Free energy of the spin-½ XY antiferromagnet in a field on the edge-decorated honeycomb lattice at T = 2

The infinite edge-decorated honeycomb lattice has sites A to E in each cell (x,y). The bonds are A–B, A–C, A–E(0,−1), B–D(−1,0), C–D, D–E and their translates, where a bare letter means cell 0. Each site has Pauli matrices X, Y, Z, and H is the sum of XᵢXⱼ + YᵢYⱼ over bonds and −3 Zᵢ over sites. Bound f = −T ln tr e^(−H/T) per site.

Bounds are rounded outwards (lower ones down, upper ones up). Gaps and their scale Δ come from the printed numbers, and Δ is rounded up.

Cover the lattice with copies of a tile of N sites. The product of their Gibbs states gives Nf ≤ −T ln tr e^(−H_tile/T) + ⟨cut bonds⟩ (Gibbs–Bogoliubov). For a lower bound, put bonds related by H's symmetries in one class, and divide each coupling in the tile by the share of its class that the tiles keep. H is then the mean of that tiling's symmetric images, and as f is concave in H, Nf is at least the scaled tile's free energy.

The tile 1 = A, 2 = B, 3 = C, 4 = D, 5 = E has these levels, with Sᶻ = ΣZᵢ/2.
Sᶻ = ±1/2: −2 − 2√3, −2√3, −2, 2 − 2√3, 0 (×2), −2 + 2√3, 2, 2√3, 2 + 2√3
Sᶻ = ±3/2: on ↑↑↑↑↓, ↑↑↑↓↑, ↑↑↓↑↑, ↑↓↑↑↑, ↓↑↑↑↑, [0, 2, 0, 0, 0; 2, 0, 2, 0, 0; 0, 2, 0, 0, 2; 0, 0, 0, 0, 2; 0, 0, 2, 2, 0] gives −2√3, −2, 0, 2, 2√3
Sᶻ = ±5/2: 0
These are without the field, which adds −6 Sᶻ.
The trace is e^(15/2) + e^(6.23) + e^(11/2) + e^(9/2) + e^(4.23) + … ≈ 2836.7, and the cut bonds average zero, so f ≤ −3.1801. Scaling 1–2, 1–3, 3–4, 4–5 by 3/2 makes the trace e^(15/2) + e^(7.10) + e^(6) + e^(5.60) + e^(9/2) + … ≈ 3932, so f ≥ −3.3108.

These are the bounds from the most compact tiles found, with times that leave out that search.
N | bonds kept | f ≥ | f ≤ | time
5 | 4 of 6 | −3.3108 | −3.1801 | 0.02 s
10 | 9 of 12 | −3.2850 | −3.1928 | 0.2 s

Now order the sites by y, then x, then letter. Give each a shield, a few earlier sites, and let h be its bonds to earlier sites plus its field. By strong subadditivity, f is at least the mean over sites of ⟨h⟩ − T[S(site and shield) − S(shield)]. Each term alone is at least −T ln λmax(R), where R is e^(−h/T) traced over the site.
A has the earlier neighbour E(0,−1), and R has eigenvalues 5.142, 5.794. Its shield then grows by D(−1,0), E(1,−1), E(−1,0), E(2,−1).
B has the earlier neighbours A, D(−1,0), and R has eigenvalues 4.705, 5.662, 7.028, 7.985.
C has the earlier neighbour A, and R has eigenvalues 5.142, 5.794. Its shield then grows by E(1,−1), E(−1,0), E(2,−1), E(−2,0).
D has the earlier neighbour C, and R has eigenvalues 5.142, 5.794. Its shield then grows by E(1,−1), E(−1,0), E(2,−1), E(−2,0).
E has the earlier neighbour D, and R has eigenvalues 5.142, 5.794. Its shield then grows by E(−1,0), E(2,−1), E(1,−1), E(−2,0).
So −(2/5) ln(5.794 × 7.985 × 5.794 × 5.794 × 5.794) gives f ≥ −3.65. The Markov entropy decomposition instead minimizes that mean over density matrices that agree wherever their images under H's symmetries overlap, with shields grown to k sites. Its gap to the best tiling's f ≤ −3.1928 is given relative to Δ = 1.86, the most that the best lower bound lets f lie below −T ln 2.
k | unknown averages | f ≥ | gap/Δ | time
1 | 9 | −3.2651 | 3.9% | 0.3 s
2 | 33 | −3.2435 | 2.7% | 0.3 s
3 | 99 | −3.2433 | 2.7% | 0.5 s
4 | 389 | −3.2430 | 2.7% | 2 s
5 | 1258 | −3.2430 | 2.7% | 13 s

These are some uncertified averages in the density matrices that attain those bounds, with a dash where none of them holds the sites.
average | k = 1 | k = 2 | k = 5
⟨XX⟩ on A, B | −0.177 | −0.152 | −0.151
⟨Z⟩ on A | 0.739 | 0.762 | 0.763
⟨Z⟩ on B | 0.794 | 0.804 | 0.804
⟨XX⟩ on A, D(−1,0) | 0.249 | 0.074 | 0.068
⟨XX⟩ on E(0,−1), D(−1,0) | – | −0.033 | −0.026
⟨XX⟩ on C, E(1,−1) | – | 0.024 | 0.010
⟨XX⟩ on A, E(1,−1) | – | −0.039 | −0.005
⟨XX⟩ on E, E(−1,0) | – | 0.016 | 0.003

For comparison, the high-temperature series −T ln 2 − (57/10)T⁻¹ + (367/20)T⁻³ is no bound. It is set beside the bounds on f here.
T | k = 3 ≥ | tiles ≤ | series
8 | −6.226 | −6.192 | −6.222
4 | −3.991 | −3.940 | −3.911
2 | −3.244 | −3.192 | −1.943
1 | −3.052 | −3.024 | 11.957
1/2 | −3.008 | −3.001 | 135.053